Local energies of the spin-(½, 3/2) XXZ chain with single-ion anisotropy

Each cell n ∈ ℤ has spins aₙ and bₙ of lengths ½ and 3/2 (ħ = 1), and

H = Σₙ [aˣₙbˣₙ + aʸₙbʸₙ + bˣₙaˣₙ₊₁ + bʸₙaʸₙ₊₁ + 2 (aᶻₙbᶻₙ + bᶻₙaᶻₙ₊₁) − (bᶻₙ)²].

Bound the ground-state energy per cell, e, by Barta's inequality with Jastrow functions.

Bounds are rounded outwards (lower ones down, upper ones and ⟨H⟩ up). Gaps come from the printed bounds.

Turning every aₙ by π about z leaves no positive off-diagonal element. The ground state is then nonnegative, so for any ψ > 0, e is an average of the local energy Hψ/ψ per cell over configurations, and at least its minimum. For spins of length s and z component m, put ψ = φ Π √binomial(2s, s + m). A step from m to m ± 1 then contributes s ∓ m in place of a square root. A pattern lists the sites in the order a₁, b₁, a₂, … and repeats. Single and double arrows are m = ±½ and ±3/2.

For φ = 1 the local energy is 0.75 on ↑⇑, −0.25 on ↑↑, −3.25 on ↑↓, −8.25 on ↑⇓, −4.25 on ↑↑↑⇓ and −5.75 on ↑↓↑⇓, and a search of all patterns finds nothing lower than −8.25.

For φ = Πₙ u^((bᶻₙ)²), lowering aᶻₙ and raising bᶻₙ multiplies φ by u^(2bᶻₙ + 1); lowering bᶻₙ and raising aᶻₙ₊₁, by u^(−2bᶻₙ + 1) (with the values before the move).

pattern | local energy | at u = 5/2
↑⇑ | 0.75 | 0.7500
↑↑ | 0.75 − u² | −5.5000
↑↓ | −3.25 | −3.2500
↑⇓ | −5.25 − 3u⁻² | −5.7300
↑↑↑⇓ | −2.25 − 1.5u⁻² − 0.5u² | −5.6150

Each piece of the local energy depends on at most two consecutive spins, so a configuration is a path through overlapping words, and the lowest is a cycle. The table shows a few, including the lowest from a search of them all, the pattern ↑⇓, so e ≥ −5.73.

For φ = Πₙ u^(2 (aᶻₙbᶻₙ + bᶻₙaᶻₙ₊₁)) v^((bᶻₙ)²), lowering aᶻₙ and raising bᶻₙ multiplies φ by u^(−2bᶻₙ₋₁ − 2bᶻₙ + 2aᶻₙ₊₁ − 1) v^(2bᶻₙ + 1); lowering bᶻₙ and raising aᶻₙ₊₁, by u^(−2aᶻₙ + 2bᶻₙ + 2bᶻₙ₊₁ − 1) v^(−2bᶻₙ + 1).

pattern | local energy | at u = 7/9, v = 7/4
↑⇑ | 0.75 | 0.7500
↑↑ | 0.75 − u⁻²v² | −4.3125
↑↓ | −1.25 − 2u² | −2.4599
↑⇓ | −5.25 − 3u⁶v⁻² | −5.4669
↑↑↓↑ | −1.25 − 0.5u⁻⁴v² | −5.4343
↑⇑↓⇑↑↑↓↑ | −1.75 − 0.25u⁻⁶v² − 0.75u⁴v⁻² | −5.2981

With words of four spins, the search finds no cycle below the pattern ↑⇓, so e ≥ −5.4669.

For φ = Πₙ u^(2 (aᶻₙbᶻₙ + bᶻₙaᶻₙ₊₁)) v^((bᶻₙ)²) w^(2 bᶻₙbᶻₙ₊₁), lowering aᶻₙ and raising bᶻₙ multiplies φ by u^(−2bᶻₙ₋₁ − 2bᶻₙ + 2aᶻₙ₊₁ − 1) v^(2bᶻₙ + 1) w^(2bᶻₙ₋₁ + 2bᶻₙ₊₁); lowering bᶻₙ and raising aᶻₙ₊₁, by u^(−2aᶻₙ + 2bᶻₙ + 2bᶻₙ₊₁ − 1) v^(−2bᶻₙ + 1) w^(−2bᶻₙ₋₁ − 2bᶻₙ₊₁).

pattern | local energy | at u = 22/25, v = 3/2, w = 17/14
↑⇑ | 0.75 | 0.7500
↑↑ | 0.75 − u⁻²v²w² | −3.5341
↑↓ | −1.25 − 2u²w⁻² | −2.3004
↑⇓ | −5.25 − 3u⁶v⁻²w⁻⁶ | −5.4432
↑⇑↓↑ | −1.25 − 0.25u⁻⁶v²w⁶ − 0.75u²v⁻²w⁻² − 0.5u²w⁻⁶ | −5.4287
↑⇑↓⇑↓⇑↑↑ | −2.25 − 0.25u⁻⁴v²w⁶ − 0.75(u⁴v⁻²w⁻⁴ + u⁶v⁻²w⁻⁶) | −5.3971
↑↓↓⇓↓↓↑⇓ | −1.25 − 0.25u⁻⁶v²w⁶ − 0.5u²w⁻⁶ − 0.75u⁴v⁻²w⁻² | −5.3892

With words of five spins, the search finds no cycle below the pattern ↑⇓, so e ≥ −5.4432.

A matrix-product state of bond dimension 16 gives e ≤ −5.436103. Each row below optimizes one factor for every product of z components of its type and of even degree. Distances count places in the order above. The factors printed above were simplified, so a row of the same type can do better. A gap is the distance to −5.436103 as a fraction of that bound's depth below the infinite-temperature energy of −1.25.

products | factors | e ≥ | gap | some lowest patterns | ⟨H⟩ in ψ | time
one site | 1 | −5.715 | 6.7% | ↑↑, ↓⇑ | −2.616 | 0.01 s
pairs, distance ≤ 1 | 3 | −5.458 | 0.52% | ↓⇑, ↑↑↓↑, ↑⇑↓⇑↑↑↓↑ | −4.322 | 0.02 s
pairs, distance ≤ 2 | 5 | −5.4425 | 0.15% | ↑⇓, ↓⇑, ↑⇑↓⇑↓⇑↑↑ | −4.259 | 0.04 s
pairs, distance ≤ 3 | 7 | −5.4422 | 0.15% | ↑⇓, ↓⇑, ↑⇑↓⇑↑⇓ | −4.230 | 0.08 s
pairs, distance ≤ 4 | 9 | −5.4403 | 0.10% | ↑⇓, ↓⇑, ↑⇑↓⇑↓⇑↑⇓ | not computed | 0.9 s
degree ≤ 4, distance ≤ 2 | 13 | −5.4389 | 0.067% | ↑↑, ↑⇓, ↓⇑ | −4.844 | 0.3 s
degree ≤ 4, distance ≤ 3 | 25 | −5.43627 | 0.0040% | ↑⇓, ↓⇑, ↑⇑↑⇓ | −5.150 | 3 s

So local energies and that state give −5.43627 ≤ e ≤ −5.436103. The lower bound comes from the optimized factors of the row “degree ≤ 4, distance ≤ 3”, by a separate certificate that is not printed. For comparison, locally translation-invariant density matrices on six spins give e ≥ −5.436167 (0.5 s), a gap of 0.000064, which is 2.6 times narrower than the 0.000167 of local energies. Altogether, with those density matrices, −5.436167 ≤ e ≤ −5.436103.